An electron and a positive particle of mass 0.2 around a nucleus of mass 4: for which nuclear charges is there provably no bound state?

Particle 1, of charge 1 and mass 0.2, and an electron, particle 2, move around a nucleus of mass 4, particle 3, whose charge Z > 0 need not be whole. Masses are in units of the electron's. The distances of 1 and 2 from the nucleus are a and b, and from each other u. ∇ acts on the coordinates of all three, each scaled by the square root of its mass, and the centre of mass is at rest. E is the bottom of the spectrum. In units of 1/Z bohr and Z² hartree, with λ = 1/Z,
  H = −∇²/2 + V, with V = 1/a − 1/b − λ/u.
With electron 2 in its lowest orbital and particle 1 far away, the energy is E₀ = −2/5, so E ≤ E₀. The electron can also leave with particle 1, with energy −λ²/12, which is below E₀ once λ > 2.191 (rounded up). The task is to prove that E = E₀, so that nothing lies below this threshold, for as large a λ as possible, and without a basis set. For λ just above 1 the far particle feels a net Coulomb attraction, which always binds it, so no proof can pass λ = 1. Variational calculations at six values of λ < 1 find no bound state (computed).

The configurations are |a − b| ≤ u ≤ a + b. The cosines of the triangle's angles at 1, 2 and 3 are c₁ = (a² + u² − b²)/(2au), c₂ = (b² + u² − a²)/(2bu) and c = (a² + b² − u²)/(2ab). It is enough to use functions of a, b and u. With Δ = ∇²,
  |∇a|² = 21/4, |∇b|² = 5/4, |∇u|² = 6, ∇a·∇b = c/4, ∇a·∇u = 5c₁, ∇b·∇u = c₂, Δa = 21/(2a), Δb = 5/(2b), Δu = 12/u.

The local energy of φ = exp(−S₀ − S) is
  W = Hφ/φ = V + Δ(S₀ + S)/2 − |∇(S₀ + S)|²/2.
For any state ψ, integration by parts gives ⟨ψ|H − W|ψ⟩ = ∫|∇ψ − ψ∇φ/φ|²/2 ≥ 0, so E ≥ inf W (Barta's inequality), and φ need not be normalizable. Here S must be finite inside the region. It may have cusps, but no kink across a surface, which would add a delta function to W. There is nothing to spare far away, so as a → ∞, φ must decay in b exactly as the orbital does, as exp(−4b/5). So fix S₀ = 4b/5, and allow only terms in S that do not disturb it. Write
  u(W − E₀) = M − λ,
where M does not depend on λ. Then E = E₀ whenever λ ≤ inf M. M is concave in the coefficients of S, so optimizing them is a convex problem with one constraint for each configuration, and only a few constraints are active. Adding a multiple of f to S changes M at the rate u(Δf/2 − ∇(S₀ + S)·∇f). It can raise the best bound by at most its coefficient times the sum of these rates, weighted by the active constraints' Lagrange multipliers. Limits are for ε → 0⁺. Where M diverges, the constraint is that its leading coefficient is not negative, and the rates are those of that coefficient. The rates use the printed coefficients. Multipliers and optimized values are only computed. The multipliers add up to 1, apart from those where M diverges, and negligible ones are left out. “Proved” means that M ≥ the bound, with its denominators cleared, was verified rigorously for all configurations by Bernstein subdivision. Proved bounds on M are rounded down, and the final limit on Z is rounded to the safe side.

Start with S = α ln(2 + a) + β ln(2 + u), for which
  M = u/a + 21αu/(4a(2 + a)) − αuc/(5(2 + a)) − 5αβuc₁/((2 + a)(2 + u)) − 21(α² + α)u/(8(2 + a)²) + 6β/(2 + u) − 4βuc₂/(5(2 + u)) − 3(β² + β)u/(2 + u)².
With β = 0 and α = 1, M ≥ 0 is proved, which covers no λ yet.
At the optimum, the active constraints are:
  (1) a = 1/ε², b = 1/ε² + 1/ε, u = 1/ε (both far away, in line on the same side of 3): M → −4β/5, multiplier 0.79
  (2) a = 2 + ε, b = 2, u = ε (particles 1 and 2 together): M → 3β, multiplier 0.21
Constraint (2) lies on a = ε + ℓ, b = ℓ, u = ε for some ℓ, where
  M → 3β.

Each new term comes from a scan of simple ones, whose constants, like that in the starting S, are sized from a computed bound state of a related system. Every candidate in turn is added, with all the coefficients roughly optimized, and one is picked by how much it narrows the gap to λ = 1, with a penalty for a long Δf. The other candidates shown are sampled afterwards, favouring those that gain, but leaving out any that beat it or nearly tie. Pairs of the candidates shown are tried too, though some may be skipped. A pair is kept only if it looks clearly better than those tried that include the term picked and have no tiny coefficient. The search also tries dropping a term that it added earlier, or changing any constant in it. These tries are reported only when they are adopted.

Round 1. About 90 candidates are tried for a term γf, including these:
  f = b²/(10 + a + b + u), Δf = 15/(2(10 + a + b + u)) − 21b²/(2a(10 + a + b + u)²) − 12b²/(u(10 + a + b + u)²) − b(15 + 2c + 8c₂)/(2(10 + a + b + u)²) + b²(25 + c + 20c₁ + 4c₂)/(10 + a + b + u)³. It makes εM → −4γ/5 − 9γ²/32 at a = 1/ε, b = 1/ε, u = 2/ε, so γ ≤ 0.
  f = b³/(a + b)², Δf = 15b/(a + b)² − 21b³/(a(a + b)³) − b²(20 + 3c)/(a + b)³ + 3b³(13 + c)/(a + b)⁴. It makes εM → −11γ/10 − 45γ²/64 at a = 1/ε, b = 1/ε, u = 2/ε, so γ ≤ 0.
  f = b²/(20 + a + b), Δf = 15/(2(20 + a + b)) − 21b²/(2a(20 + a + b)²) − b(15 + 2c)/(2(20 + a + b)²) + b²(13 + c)/(20 + a + b)³. It makes εM → −8γ/5 − 9γ²/8 at a = 1/ε, b = 1/ε, u = 2/ε, so γ ≤ 0.
  f = (a² + b² − u²)/(20 + a + b)², Δf = 3/(20 + a + b)² − 21(a² + b² − u²)/(a(20 + a + b)³) − 5(a² + b² − u²)/(b(20 + a + b)³) − 2a(21 + c)/(20 + a + b)³ − 2b(5 + c)/(20 + a + b)³ + 8u(5c₁ + c₂)/(20 + a + b)³ + 3(13 + c)(a² + b² − u²)/(20 + a + b)⁴.
  f = b/(2 + a + b)², Δf = 5/(2b(2 + a + b)²) − (10 + c)/(2 + a + b)³ − 21b/(a(2 + a + b)³) + 3b(13 + c)/(2 + a + b)⁴. It makes εM → 5γ/32 at a = 2 + ε, b = ε, u = 2, so γ ≥ 0.
  f = 1/(5 + a + b), Δf = −21/(2a(5 + a + b)²) − 5/(2b(5 + a + b)²) + (13 + c)/(5 + a + b)³. It makes εM → −5γ/98 at a = 2 + ε, b = ε, u = 2, so γ ≤ 0.
With all the coefficients optimized again:
  f | rates at (1), (2) | weighted sum | best γ | bound
  b²/(10 + a + b + u) | −∞, −0.12 | −∞ | −0.19 | 0.64
  b³/(a + b)² | −∞, 0 | −∞ | −0.056 | 0.12
  b²/(20 + a + b) | −∞, 0 | −∞ | −0.15 | 0.45
  (a² + b² − u²)/(20 + a + b)² | 0, 0 | 0 | no gain (meaning under about 1% of what is left to gain)
  b/(2 + a + b)² | 0, 0 | 0 | no gain
  1/(5 + a + b) | 0, 0 | 0 | no gain
Keep b²/(10 + a + b + u), so that S = α ln(2 + a) + β ln(2 + u) + γb²/(10 + a + b + u).
With γ = −0.19, β = 0.3 and α = 1.2, M ≥ 0.64 is proved, which covers λ ≤ 0.64.
At the optimum, the active constraints are:
  (1) a = 1/ε, b = 1/ε + 2.8, u = 2.8 (both far away, in line on the same side of 3): M → −35β²/96 − 7βγ/24 − 7γ²/16 + 67β/160 − 29γ/10, multiplier 0.39
  (2) a = 150 + 0.016ε, b = 1.016ε, u = 150 + ε (particle 2 at 3, 166° apart as seen from 3): multiplier 0.36
  (3) a = 200 + ε, b = ε, u = 200 (particle 2 at 3, in line on the same side of 3): M → −525α²/40804 − 250αβ/10201 − 150β²/10201 − 15089α/81608 + 8233β/10201 + 75γ/41 + 1, multiplier 0.25
Constraint (1) lies on a = 1/ε, b = 1/ε + ℓ, u = ℓ for some ℓ, where
  M → −3γ/2 − (13γ² + 48γ)ℓ/96 + 6β/(2 + ℓ) − 4βℓ/(5(2 + ℓ)) − 3βℓ/(2 + ℓ)² − 3ℓ(γ/12 + β/(2 + ℓ))².

Round 2. About 90 candidates are tried for a term δf, including these:
  f = u/(20 + a + b)², Δf = 12/(u(20 + a + b)²) − 4(5c₁ + c₂)/(20 + a + b)³ − 21u/(a(20 + a + b)³) − 5u/(b(20 + a + b)³) + 3u(13 + c)/(20 + a + b)⁴. It makes εM → −5δ/5324 at a = 2 + ε, b = ε, u = 2, so δ ≤ 0.
  f = a²b²/(a + b)³, Δf = 15a²/(2(a + b)³) + 63b²/(2(a + b)³) + 2abc/(a + b)³ − 3a²b(15 + 2c)/(2(a + b)⁴) − 3ab²(63 + 2c)/(2(a + b)⁴) + 6a²b²(13 + c)/(a + b)⁵.
  f = ln(3 + a + b + u), Δf = 21/(2a(3 + a + b + u)) + 5/(2b(3 + a + b + u)) + 12/(u(3 + a + b + u)) − (25 + c + 20c₁ + 4c₂)/(2(3 + a + b + u)²). It makes εM → 5δ/14 at a = 2 + ε, b = ε, u = 2, so δ ≥ 0.
  f = ln(20 + (a − b)²), Δf = 21(a − b)/(a(20 + (a − b)²)) − 5(a − b)/(b(20 + (a − b)²)) + (13 − c)/(20 + (a − b)²) + 2(a − b)²(c − 13)/(20 + (a − b)²)². It makes εM → −5δ/12 at a = 2 + ε, b = ε, u = 2, so δ ≤ 0.
  f = (a² + b² − u²)/(20 + a + b)³.
With all the coefficients optimized again:
  f | rates at (1), (2), (3) | weighted sum | best δ | bound
  u/(20 + a + b)² | 0, −∞, −∞ | −∞ | −2.3 | 0.65
  a²b²/(a + b)³ | −0.14, 3.8, 3.8 | 2.3 | 0.33 | 0.88
  ln(3 + a + b + u) | 0, +∞, +∞ | +∞ | 0.22 | 0.73
  ln(20 + (a − b)²) | −0.34, −∞, −∞ | −∞ | −0.060 | 0.73
  (a² + b² − u²)/(20 + a + b)³ | 0, 0.0093, −0.0078 | 0.0014 | no gain
Keep a²b²/(a + b)³, so that S = α ln(2 + a) + β ln(2 + u) + γb²/(10 + a + b + u) + δa²b²/(a + b)³.
With δ = 0.3, γ = −0.6, β = 0.35 and α = 0.8, M ≥ 0.871 is proved, which covers λ ≤ 0.871.
At the optimum, the active constraints are:
  (1) a = 105, b = 1.75, u = 106.75 (in line on opposite sides of 3): multiplier 0.505
  (2) a = 5.05, b = 3.1, u = 1.95 (in line on the same side of 3): multiplier 0.49
  (3) a = 1/ε, b = ε, u = 1/ε + ε (particle 2 at 3, particle 1 far away, in line on opposite sides of 3): M → α/5 − 4β/5 + 15γ/8 + 15δ/4 + 1, multiplier 0.005

Round 3. About 90 candidates are tried for a term ηf, including these:
  f = ln(20 + a + b), Δf = 21/(2a(20 + a + b)) + 5/(2b(20 + a + b)) − (13 + c)/(2(20 + a + b)²). It makes εM → 5η/44 at a = 2 + ε, b = ε, u = 2, so η ≥ 0.
  f = u/(2 + a + b)², Δf = 12/(u(2 + a + b)²) − 4(5c₁ + c₂)/(2 + a + b)³ − 21u/(a(2 + a + b)³) − 5u/(b(2 + a + b)³) + 3u(13 + c)/(2 + a + b)⁴. It makes εM → −5η/32 at a = 2 + ε, b = ε, u = 2, so η ≤ 0.
  f = b²u/(2 + a + b)², Δf = 12b²/(u(2 + a + b)²) + 15u/(2(2 + a + b)²) + 4bc₂/(2 + a + b)² − 21b²u/(a(2 + a + b)³) − 4b²(5c₁ + c₂)/(2 + a + b)³ − bu(15 + 2c)/(2 + a + b)³ + 3b²u(13 + c)/(2 + a + b)⁴.
  f = (a² + b² − u²)/(5 + a + b)², Δf = 3/(5 + a + b)² − 21(a² + b² − u²)/(a(5 + a + b)³) − 5(a² + b² − u²)/(b(5 + a + b)³) − 2a(21 + c)/(5 + a + b)³ − 2b(5 + c)/(5 + a + b)³ + 8u(5c₁ + c₂)/(5 + a + b)³ + 3(13 + c)(a² + b² − u²)/(5 + a + b)⁴.
  f = ln(50 + a² + b²), Δf = (1950 + 17a² + 33b² + u²)/(50 + a² + b²)².
With all the coefficients optimized again:
  f | rates at (1), (2), (3) | weighted sum | best η | bound
  ln(20 + a + b) | −0.098, −0.057, +∞ | +∞ | no gain
  u/(2 + a + b)² | −0.0051, 0.044, −2.5 | 0.0065 | no gain
  b²u/(2 + a + b)² | 0.19, 0.21, 3.8 | 0.22 | 0.099 | 0.895
  (a² + b² − u²)/(5 + a + b)² | 1.8, −0.17, 2 | 0.84 | 0.19 | 0.974
  ln(50 + a² + b²) | 0.35, −0.062, 0.4 | 0.15 | 0.61 | 0.927
Keep (a² + b² − u²)/(5 + a + b)², so that S = α ln(2 + a) + β ln(2 + u) + γb²/(10 + a + b + u) + δa²b²/(a + b)³ + η(a² + b² − u²)/(5 + a + b)².
With η = 0.2, δ = 0.157, γ = −0.314, β = 0.5 and α = 0.13, M ≥ 0.973 is proved, which covers λ ≤ 0.973.
At the optimum, the active constraints are:
  (1) a = 24.38, b = 1.87, u = 24.69 (97° apart as seen from 3): multiplier 0.82
  (2) a = 9.03, b = 8.95, u = 2.16 (14° apart as seen from 3): multiplier 0.11
  (3) a = 1/ε + ε, b = ε, u = 1/ε (particle 2 at 3, particle 1 far away, in line on the same side of 3): M → −α/5 + 4β/5 + 15γ/8 + 15δ/4 − 2η + 1, multiplier 0.07

Round 4. About 80 candidates are tried for a term ζf, including these:
  f = ab(a² + b² − u²)/(a + b)³, Δf = (9a⁶ − 21a⁵b − 15a⁴b² − 8a⁴u² − 114a³b³ + 17a³bu² + 17a²b⁴ + 30a²b²u² − a²u⁴ − 101ab⁵ + 97ab³u² + 4abu⁴ + 41b⁶ − 40b⁴u² − b²u⁴)/(2ab(a + b)⁵).
  f = ab(a² + b² − u²)/(2 + a + b)³.
  f = b/(20 + a + b)², Δf = 5/(2b(20 + a + b)²) − (10 + c)/(20 + a + b)³ − 21b/(a(20 + a + b)³) + 3b(13 + c)/(20 + a + b)⁴. It makes εM → 5ζ/968 at a = 2 + ε, b = ε, u = 2, so ζ ≥ 0.
  f = ab(a² + b² − u²)/(5 + a + b)⁴.
  f = (a − b)²/(10 + u)², Δf = 21(a − b)/(a(10 + u)²) − 5(a − b)/(b(10 + u)²) + (13 − c)/(10 + u)² − 24(a − b)²/(u(10 + u)³) + 8(a − b)(c₂ − 5c₁)/(10 + u)³ + 36(a − b)²/(10 + u)⁴. It makes εM → −5ζ/72 at a = 2 + ε, b = ε, u = 2, so ζ ≤ 0.
  f = b²/(5 + a + b), Δf = 15/(2(5 + a + b)) − 21b²/(2a(5 + a + b)²) − b(15 + 2c)/(2(5 + a + b)²) + b²(13 + c)/(5 + a + b)³.
With all the coefficients optimized again:
  f | rates at (1), (2), (3) | weighted sum | best ζ | bound
  ab(a² + b² − u²)/(a + b)³ | 0.37, −0.59, 5 | 0.59 | 0.0033 | 0.9753
  ab(a² + b² − u²)/(2 + a + b)³ | 0.30, −0.46, 5 | 0.55 | 0.0033 | 0.9752
  b/(20 + a + b)² | −0.0040, −0.00051, 1.3 | 0.088 | no gain
  ab(a² + b² − u²)/(5 + a + b)⁴ | 0.0070, −0.013, 0 | 0.0043 | 0.72 | 0.9757
  (a − b)²/(10 + u)² | 0.48, 0.089, −∞ | −∞ | no gain
  b²/(5 + a + b) | −0.071, −0.86, 3.8 | 0.11 | 0.19 | 0.9890
Keep b²/(5 + a + b), so that S = α ln(2 + a) + β ln(2 + u) + γb²/(10 + a + b + u) + δa²b²/(a + b)³ + η(a² + b² − u²)/(5 + a + b)² + ζb²/(5 + a + b).
With ζ = 0.19, η = 0.176, δ = 0.062, γ = −0.505, β = 0.461 and α = 0.13, M ≥ 0.9887 is proved, which covers λ ≤ 0.9887.

In all, S = 0.13 ln(2 + a) + 0.461 ln(2 + u) − 0.505b²/(10 + a + b + u) + 0.062a²b²/(a + b)³ + 0.176(a² + b² − u²)/(5 + a + b)² + 0.19b²/(5 + a + b)
proves that no such state lies below the threshold if Z ≥ 1.02.